Quantum free energy of a well with threefold symmetry at T = 1

With ħ and Boltzmann's constant 1, H = (p_x² + p_y²)/2 + V on the whole plane, and V = (1/2)x² + (1/2)y² + (x² − y² + x)² + (2xy − y)² + (1/4)(x² + y²)². Bound F = −T ln Z, where Z = tr e^(−H/T).

Bounds are rounded outwards (lower ones down, upper ones up), and the gaps between them come from the printed numbers, unless stated otherwise.

Expanded, V = (5/4)x⁴ + (5/2)x²y² + (5/4)y⁴ + 2x³ − 6xy² + (3/2)x² + (3/2)y².

Take a Gaussian state centred at 0 with covariances [1/5, 0; 0, 1/5] in position and [8/5, 0; 0, 8/5] in momentum. By Wick, ⟨x⁴⟩ = 3/25, ⟨x²y²⟩ = 1/25, ⟨y⁴⟩ = 3/25, ⟨x³⟩ = 0, ⟨xy²⟩ = 0, ⟨x²⟩ = 1/5 and ⟨y²⟩ = 1/5, so ⟨H⟩ = 8/5 + 3/20 + 1/10 + 3/20 + 3/10 + 3/10 = 13/5. The covariances' product has eigenvalues (n + ½)² = 8/25, 8/25, and those Bose occupations give the entropy S = Σ[(n + 1)ln(n + 1) − n ln n] ≈ 0.4933. Any state has ⟨H⟩ − TS ≥ F (Gibbs–Bogoliubov), so F ≤ 2.1067.

Oscillator states |n,m⟩ of frequencies 8/3 and 8/3 have ⟨H⟩ = (135/512)n² + (45/128)nm + (135/512)m² + (3587/1536)n + (3587/1536)m + 863/384, whose lowest values are 2.247, 4.846, 4.846, 7.797, 7.973, 7.973. By Peierls's inequality their Boltzmann factors sum to at most Z, so all those with n, m ≤ 17 together give F ≤ 2.0994.

From below, V = x² + y² − 1/4 + P with P = (x² − y² + x)² + (2xy − y)² + (1/4)(x² + y² − 1)² ≥ 0. Dropping P lowers every level, and leaves a harmonic well with floor −1/4 and ω² = 2, 2. The floor plus Σ T ln(2 sinh(ω/2T)), about −0.25000 + 0.42856 + 0.42856, gives F ≥ 0.6071.

Golden–Thompson, tr e^(A+B) ≤ tr e^A e^B, puts F above its classical value: Z ≤ (T/2π) ∫e^(−V/T). The first factor is 0.15915, and interval arithmetic puts the integral at most 1.6432, so F ≥ 1.3412.

Jensen's inequality for paths about their centroid (Feynman–Hibbs) smears V with variance 1/(12T) = 1/12 into (5/4)x⁴ + (5/2)x²y² + (5/4)y⁴ + 2x³ − 6xy² + (7/3)x² + (7/3)y² + 23/72. The same formula then bounds Z from below, with an integral of at least 0.8455, so F ≤ 2.0058.

Another split, picked for its gap in a larger basis, is V = (7/2)x² + (7/2)y² − 9 + P with P = (x² − y² + x)² + (2xy − y)² + (1/4)(x² + y² − 6)². Now keep P, and let Π project on the harmonic well's states of few quanta. The levels of ΠHΠ bound F from above. Replacing P by the smaller PΠ(ΠPΠ)⁻¹ΠP (Bazley–Fox) bounds it from below, and changes only finitely many harmonic levels, so the rest sum exactly. Gaps are relative to the estimated mean energy above V's minimum, Δ ≈ 2.64.
quanta | states | F ≥ | F ≤ | gap/Δ | time
1 | 3 | −2.317 | 2.109 | 168% | <0.01 s
2 | 6 | −0.237 | 2.059 | 87% | <0.01 s
4 | 15 | 1.810 | 1.956 | 5.5% | <0.01 s
6 | 28 | 1.9318 | 1.9414 | 0.36% | <0.01 s
8 | 45 | 1.9375 | 1.9389 | 0.053% | 0.01 s
12 | 91 | 1.938214 | 1.938247 | 0.0013% | 0.03 s
16 | 153 | 1.9382289 | 1.9382301 | 4.5×10⁻⁵% | 0.06 s
22 | 276 | 1.9382293 | 1.9382295 | 7.6×10⁻⁶% | 0.2 s
With 45 states the first levels lie in [2.1546, 2.1550], [4.372, 4.376], [4.372, 4.376], [6.65, 6.68], [7.28, 7.30], [7.28, 7.30]. With the first split, 45 states would leave an unrounded gap of 1.4% of Δ. That split's harmonic bound beats the first row's lower bound.

These are the bounds on F over a range of temperatures, with each simple method's parameters chosen anew.
T | harmonic: F ≥ | classical: F ≥ | 276 states | Gaussian: F ≤ | Peierls: F ≤ | Hibbs: F ≤
2 | −1.399 | 0.341 | [0.749, 0.750] | 1.110 | 1.089 | 0.766
1 | 0.607 | 1.341 | [1.938, 1.939] | 2.107 | 2.100 | 2.006
1/2 | 1.108 | 1.283 | [2.143, 2.144] | 2.244 | 2.246 | 2.418
1/4 | 1.179 | 0.965 | [2.154, 2.155] | 2.248 | 2.248 | 3.375